Temple's bound by hand for the lowest Pᵉ level of charges −2, −1, +5 with masses 8, 1, ∞

Particles 1, 2 and 3 have charges −2, −1, +5 and masses 8, 1, ∞, and move in continuous space. With ħ = 1,
H = p₁²/16 + p₂²/2 − 10/r₁ − 5/r₂ + 2/r₁₂,
where r₁ and r₂ are measured from particle 3.
The Pᵉ sector has L = 1 and even parity. It has no s orbitals, so its continuum starts at E∞ = −100, the 2p energy of the pair (1, 3). Enclose its lowest level E₁ with a single exponential, relative to the binding energy B = E∞ − E₁.

Bounds are rounded outwards (lower ones down, upper ones up). Gaps and the final percentages come from the printed numbers.

The next level. Removing the positive term 2/r₁₂ lowers the first levels to −103.125 (2p2p), −101.38888… (2p3p), −100.78125 (2p4p) and −100.5 (2p5p). On 2p2p, 2p3p and 2p4p, r₁₂ has the matrix D ≈ [1.00234, −0.353321, −0.147741; −0.353321, 2.50104, −0.751931; −0.147741, −0.751931, 4.60059], and by Cauchy–Schwarz 1/r₁₂ is at least the operator that is D⁻¹ on them and 0 elsewhere (Bazley's projection). Adding 2D⁻¹ to their energies gives [−100.99208, 0.33855, 0.12383; 0.33855, −100.49415, 0.15711; 0.12383, 0.15711, −100.31687], with eigenvalues −101.1653, −100.5148 and −100.1230. 2p5p and the higher states stay put, so, rounding down, E₂ ≥ −100.515. With no level in between, (H − E₁)(H + 100.515) ≥ 0, which is Temple's E₁ ≥ ⟨H⟩ − σ²/(−100.515 − ⟨H⟩) for a state with ⟨H⟩ < −100.515 and variance σ².

An uncorrelated function. Take φ = A exp(−40r₁ − 1.5r₂), with wⱼ = xⱼ + iyⱼ, A = w₁z₂ − z₁w₂ and θᵢ the angle at particle i:
Hφ/φ = −101.125 − 2/r₂ + 2/r₁₂.
Here ⟨1/r₂⟩ = 0.75 and ⟨1/r₁₂⟩ ≈ 0.7489531, so ⟨H⟩ ≈ −101.125000 − 1.500000 + 1.497906 = −101.127094, which rounds up to −101.1270. Also ⟨1/r₁₂²⟩ ≈ 0.7469164, ⟨1/r₂²⟩ = 0.75 and ⟨1/(r₂r₁₂)⟩ ≈ 0.7471570. The covariances of 1/r₂ and 1/r₁₂ are
[0.187500, 0.185442; 0.185442, 0.185986].
Weighted by the coefficients in Hφ/φ, the diagonal gives 0.750000 + 0.743944 and the cross terms −1.483536, so σ² ≈ 0.01041. Subtracting 0.01041/0.612 gives −101.1441 ≤ E₁ ≤ −101.1270.

For scale, a separate calculation with 111 Hylleraas terms gives −101.1272074 ≤ E₁ ≤ −101.1272063, whose upper end gives B ≈ 1.13. These are several choices of exp(−αr₁ − βr₂ + γr₁₂), some tuned on a coarse grid:
choice | α, β, γ | E₁ ≤ | σ² | E₁ ≥ | gap/B
hydrogenic | 40, 2.5, 0 | −100.6345 | 2.039 | −117.7 | 15
tuned for ⟨H⟩ at γ = 0 | 40, 1.5, 0 | −101.1270 | 0.01041 | −101.1441 | 0.015
tuned for Temple at γ = 0 | 40, 1.5, 0 | −101.1270 | 0.01041 | −101.1441 | 0.015
tuned for ⟨H⟩ | 40, 1.5, 0 | −101.1270 | 0.01041 | −101.1441 | 0.015
tuned for Temple | 40, 1.5, 0 | −101.1270 | 0.01041 | −101.1441 | 0.015
exact cusps | 40, 2.5, 8/9 | −101.0734 | 3.93 | −108.12 | 6.2

One more term, ψ = (1 + t f) A exp(−40r₁ − 1.5r₂), with t chosen for the lower bound:
f | t | E₁ ≤ | σ² | E₁ ≥ | gap/B
r₁₂ | 0.02 | −101.12685 | 0.00848 | −101.1408 | 0.012
r₁₂² | 0.0032 | −101.1270 | 0.00977 | −101.1430 | 0.014
r₁r₂ cos θ₃ | −0.0056 | −101.1271 | 0.00987 | −101.1433 | 0.014
r₂² | 0.031 | −101.1215 | 0.0129 | −101.1428 | 0.019
(r₁₂ − r₂) | 0.02 | −101.1271 | 0.00834 | −101.1408 | 0.012
The table leaves out f = (r₁ − r₂)², r₁r₂, r₁ and r₂, each of which removes under 3% of the lower bound's error. For f = r₁₂, in Lehmann's form, E₁ ≥ −100.515 + ‖(H + 100.515)ψ‖²/⟨ψ|H + 100.515|ψ⟩ ≈ −100.515 − (0.3851 + 1.065t + 6.320t²)/(0.6121 + 2.041t + 1.478t²), which at t = 0.02 is at least −101.1408.

Measured from −101.1272063, that function's upper bound is 0.032% of B higher and its lower bound 1.2% lower, against 180% without repulsion. Bazley's small matrix itself gives E₁ ≥ −101.166, which is 3.4% lower.